Three-photon Rabi model: can a converged truncation be trusted?

A doublet (σz = ±1, σ₊ = σ₋† = |↑⟩⟨↓|) couples to an untruncated oscillator a. In units of a's quantum,
H = a†a + σz + 0.02(a³ + a†³)(σ₊ + σ₋).
Among the states that H connects to |1,↓⟩ (one quantum), the lowest level seems to settle when a few are kept. Is that plateau the sector's ground energy?

Bounds are rounded outwards (lower ones down, upper ones up).

a³σ₊ annihilates |1,↓⟩, and a†³σ₊ and a†³σ₋ alternately generate |1,↓⟩, |4,↑⟩, |7,↓⟩, |10,↑⟩, |13,↓⟩, …. In this chain d(n) = ⟨n|H|n⟩ and β(n) = ⟨n−1|H|n⟩², counting sites from 0.
|6j+1,↓⟩: d(2j) = (6j+1) − 1 = 6j, β(2j) = 0.0004(6j+1)(6j)(6j−1).
|6j+4,↑⟩: d(2j+1) = (6j+4) + 1 = 6j + 5, β(2j+1) = 0.0004(6j+4)(6j+3)(6j+2).
Thus d = 0, 5, 6, 11, 12, 17, 18, 23, … and β = 0, 0.0096, 0.084, 0.288, 0.6864, 1.344, 2.3256, 3.696, ….

Cut after sites 1, 2, 3, 4, 6 and 8, the chain gives the upper bounds −0.00191926, −0.00192464, −0.00192467, −0.00192467, −0.00192467 and −0.00192467.

Further along, a flat wave of alternating sign has about this energy:
n | (d(n) + d(n+1))/2 | β(n+1) | β(n+2) | mean d minus both √β
4 | 14.5 | 1.344 | 2.3256 | 11.8
20 | 62.5 | 99.9936 | 114.972 | 41.8
100 | 302.5 | 11127.1296 | 11460.924 | 90.0
400 | 1202.5 | 696396.4896 | 701619.444 | −470
2000 | 6002.5 | 86529662.4096 | 86659456.884 | −12609

Far out, d grows as 6j and √β as √0.0864·j^(3/2). Put the amplitudes 1, −1, … on the 2 sites from n = 2j, which have one link between them. The energy is (Σd − 2Σ√β)/2:
j | Σd | Σ√β ≥ | energy ≤
50 | 605 | 105.48 | 197.1
250 | 3005 | 1165.38 | 337.2
500 | 6005 | 3291.26 | −288.7
1000 | 12005 | 9302.13 | −3299.6
5000 | 60005 | 103938.63 | −73936.1
Its leading term is (0 − 2·√0.0864/2)j^(3/2) ≈ −0.294j^(3/2), which tends to −∞. So H has no lower bound in this sector, and −0.00192467 is not a ground-state energy.

Longer cuts give −0.00192467 after site 180, −150.61 after site 300 and −1188 after site 600.